Barta bounds for the even (0,2) level of charges 1 and 1 in a plane at R = 8

An electron in ℝ² has H = −½Δ − 1/r_A − 1/r_B in atomic units, with A and B fixed 8 apart. With ξ = (r_A+r_B)/8 and η = (r_B−r_A)/8, the even (0,2) state is f(ξ)g(η), where f has no node and g has 2 nodes. We enclose its energy E without any integral.

Bounds are rounded outwards (lower ones down, upper ones up). Gaps come from the printed bounds.

For E = −(1/32)p², 2r_Ar_B(H−E) acts on fg as the sum of
X = −(ξ²−1)∂² − ξ∂ + p²(ξ²−1) − 16ξ and Y = −(1−η²)∂² + η∂ + p²(1−η²).
X's lowest eigenvalue α and Y's third β grow with p and cancel at this level, so α + β ≥ 0 at some p proves E ≥ −(1/32)p². Barta's inequality, applied between the nodes, keeps them within the ranges of Xf/f and Yg/g for trial functions with the right numbers of nodes. These ratios have poles unless Xf and Yg vanish at the nodes.

From below, take p = 3.7, t = (ξ−1)/(ξ+1) in [0,1), and f = (ξ+1)^(1.663) e^(−3.7ξ)h(t). Then Xf/f has the term (7.4×2.163 − 16)ξ ≥ 0.0062, and the rest is −13.1377 − 1.9341t − [t(1−t)²h″ + (0.5 − 13.474t − 1.826t²)h′]/h. Put h = exp(∫v dt) with v = 0.144. That makes the rest
−13.2097 − 0.0145t + 0.3044t² − 0.0207t³,
whose turning and end values are −13.2097 at t = 0, −13.2099 at 0.02 and −12.9406 at 1. Adding the ξ term's 0.0062, α ≥ −13.204.
Put g = (η+0.906)(η−0.906)exp(∫v dη) with v = ℓ + (η+0.906)(η−0.906)(−0.844η + 0.372η³), where ℓ ≈ 2.1816η has the least degree that makes Yg vanish at −0.906 and 0.906. Then Yg/g = 13.69 − 13.69η² − (1−η²)(2.8744 + 4.8141η² − 4.7474η⁴ + 3.4596η⁶ − 0.8551η⁸ + 0.1384η¹⁰) + η(2.8744η − 1.1494η³ + 0.372η⁵) − (−2.4365 − 12.1024η² + 4.864η⁴ − 1.488η⁶), the last bracket coming from differentiating the factor (η+0.906)(η−0.906). That is
13.2522 − 0.6529η² + 3.5481η⁴ − 6.3469η⁶ + 4.3147η⁸ − 0.9935η¹⁰ + 0.1384η¹²,
whose turning and end values are 13.2522 at η = 0, 13.2145 at ±0.37, 13.2602 at ±0.71, 13.2265 at ±0.92 and 13.2600 at ±1. So β ≥ 13.214, α + β ≥ 0.01, and E ≥ −(1/32)(3.7)² ≥ −0.4279. Here and below, coefficients are shown rounded, but each step and value uses the exact ones.

From above, take p = 3.691, and f = (ξ+1)^(1.6674) e^(−3.691ξ)h(t). Then Xf/f has the term (7.382×2.1674 − 16)ξ ≤ −0.0002532, and the rest is −13.1424 − 1.9465t − [t(1−t)²h″ + (0.5 − 13.4292t − 1.8348t²)h′]/h. Put h = exp(∫v dt) with v = 0.1275. That makes the rest
−13.2062 − 0.2506t + 0.2664t² − 0.0163t³,
whose turning and end values are −13.2062 at t = 0, −13.2669 at 0.49 and −13.2066 at 1. Adding the ξ term's −0.0002532, α ≤ −13.206.
Put g = (η+0.9055)(η−0.9055)exp(∫v dη) with v = ℓ + (η+0.9055)(η−0.9055)(−0.8429η + 0.4399η³), where ℓ ≈ 2.1669η has the least degree that makes Yg vanish at −0.9055 and 0.9055. Then Yg/g = 13.6235 − 13.6235η² − (1−η²)(2.8580 + 4.5575η² − 4.6802η⁴ + 3.9631η⁶ − 1.0589η⁸ + 0.1935η¹⁰) + η(2.8580η − 1.2036η³ + 0.4399η⁵) − (−2.4392 − 12.0392η² + 5.1312η⁴ − 1.7596η⁶)
= 13.2047 − 0.4258η² + 2.9029η⁴ − 6.4438η⁶ + 5.0220η⁸ − 1.2524η¹⁰ + 0.1935η¹²,
whose turning and end values are 13.2047 at η = 0, 13.1851 at ±0.33, 13.2042 at ±0.60, 13.1196 at ±0.90 and 13.2011 at ±1. So β ≤ 13.205, α + β ≤ −0.001, and E ≤ −(1/32)(3.691)² ≤ −0.42573.

At p = 3.7, α's floor −13.204 becomes −15.07 without the coefficient 0.144. At p = 3.7, β's floor 13.214 becomes 8.54 with the node ±0.906 at ±0.856, 9.16 with the node ±0.906 at ±0.956, 12.19 without the coefficient −0.844 and 13.14 without the coefficient 0.372. Without (ξ+1)^(1.663), Xf/f would fall like −12.3ξ and give no bound.

Tuning p, the nodes and the polynomials in the two exponents, of the listed degrees in t and η, gives these bounds on E. It starts from a fit to the finite-difference results below. The slack is how far the floors lie under α and β at the true p.
degrees | lower | upper | gap/(−E) | slack under α, β | time
0, 2 | −0.511 | −0.405 | 25% | 2, 0.6 | 0.1 s
0, 4 | −0.487 | −0.419 | 16% | 2, 0.08 | 0.1 s
1, 6 | −0.4274 | −0.4258 | 0.38% | 0.0007, 0.02 | 0.1 s
1, 8 | −0.42668 | −0.42617 | 0.12% | 0.0007, 0.002 | 0.1 s
2, 10 | −0.426587 | −0.426553 | 0.0080% | 8×10⁻⁵, 0.0004 | 0.2 s
3, 14 | −0.42656967 | −0.42656886 | 0.00019% | <10⁻⁶, 9×10⁻⁶ | 0.3 s

Finite differences, uncertified, give E ≈ −0.426569 and α = −β ≈ −13.21, with g vanishing at η ≈ ±0.906.